Bound states of a tree with one attractive vertex and one lead

The wires are CD, DE, EG, HI of length 1; CF, FH of length 2; AB, BC of length 3. A half-infinite lead starts at F. A continuous ψ has the energy ∫ψ′² + Σαψ(vertex)², with α = −1 at H; α = 0 at A, F, G and I; α = 1 at C, D and E; α = 2 at B. Count the levels λ = −κ² below the continuum, and bound them.

Bounds on λ and κ are rounded outwards (lower ones down, upper ones up), and for the supersolution κ coth κℓ is rounded down and κ/sinh κℓ up. Percentages and factors come from the printed bounds, and are rounded up.

For given vertex values, named after the vertices, the least energy is approached with ψ linear on the wires and nearly constant on the leads:

A²/3 + 8B²/3 + 17C²/6 + 3D² + 3E² + F² + G² + H²/2 + I² − 2AB/3 − 2BC/3 − 2CD − CF − 2DE − 2EG − FH − 2HI
= (1/3)(A − B)² + (7/3)(B − C/7)² + (G − E)² + 2(E − D/2)² + (5/2)(D − 2C/5)² + (167/70)(C − 35F/167)² + (299/334)(F − 167H/299)² + (66/299)(H − 299I/66)² − (233/66)I².

With one negative square, there is exactly one negative level.

Cutting every wire at its midpoint lowers all levels, and forcing ψ = 0 at a vertex's neighbours raises the lowest. Either way, each attractive vertex is left at the centre of a star, whose κ solves one equation.

vertex | cut star | pinned star
H | κ[tanh(κ/2) + tanh(κ)] = 1, κ ≤ 0.888 | unbound: Σ1/ℓ = 3/2 ≥ 1

So λ₁ ≥ −0.789. No pinned star binds, though the network does.

For given vertex values, the least energy plus κ²∫ψ² is a quadratic form. Its matrix Q has the diagonal α + κ×(leads) + Σκ coth κℓ and the off-diagonals −κ/sinh κℓ. At κ = 0.63, (κ coth κℓ, κ/sinh κℓ) is (1.128, 0.937) for ℓ = 1; (0.740, 0.389) for ℓ = 2; (0.659, 0.195) for ℓ = 3. Rounded down and applied to (1, 1, 1, 1, 1, 5, 1, 24, 20), Q gives

A: 0.659×1 − 0.195×1 = 0.464
B: 3.318×1 − 0.195×(1 + 1) = 2.928
C: 3.527×1 − 0.195×1 − 0.937×1 − 0.389×5 = 0.45
D: 3.256×1 − 0.937×(1 + 1) = 1.382
E: 3.256×1 − 0.937×(1 + 1) = 1.382
F: 2.110×5 − 0.389×(1 + 24) = 0.825
G: 1.128×1 − 0.937×1 = 0.191
H: 0.868×24 − 0.389×5 − 0.937×20 = 0.147
I: 1.128×20 − 0.937×24 = 0.072

Such a positive vector with no negative row (a supersolution) makes Q positive semidefinite, so λ₁ ≥ −0.3969. In general Q has one negative pivot for each level below −κ². Take the pivots from A to I.

At κ = 0.621 they are 0.652, 3.24, 3.50, 3.00, 2.96, 2.04, 0.827, 0.784, 0.0024, and at 0.62 the negative one is I's −0.00029, so −0.3857 ≤ λ₁ ≤ −0.3844.

Against that upper bound, κ² of the deepest cut star overstates the binding energy by at most a factor of 2.1, and the supersolution, with κ set just above the numerical ground state's, overstates it by at most 3.3%.

With R the inverse of the zero-energy form's matrix, changing one α by −1/Rᵥᵥ makes that form singular, and a level passes through zero.

vertex | α | Rᵥᵥ | the count becomes
A | 0 | 801/233 | 2 for α < −233/801 ≈ −0.291
B | 2 | 102/233 | 2 for α < −29/102 ≈ −0.284
C | 1 | 105/233 | 2 for α < −128/105 ≈ −1.22
D | 1 | 110/233 | 2 for α < −123/110 ≈ −1.12
E | 1 | 144/233 | 2 for α < −89/144 ≈ −0.618
F | 0 | 167/233 | 2 for α < −233/167 ≈ −1.40
G | 0 | 377/233 | 2 for α < −233/377 ≈ −0.618
H | −1 | −299/233 | 0 for α ≥ −66/299 ≈ −0.221
I | 0 | −66/233 | 0 for α ≥ 233/66 ≈ 3.53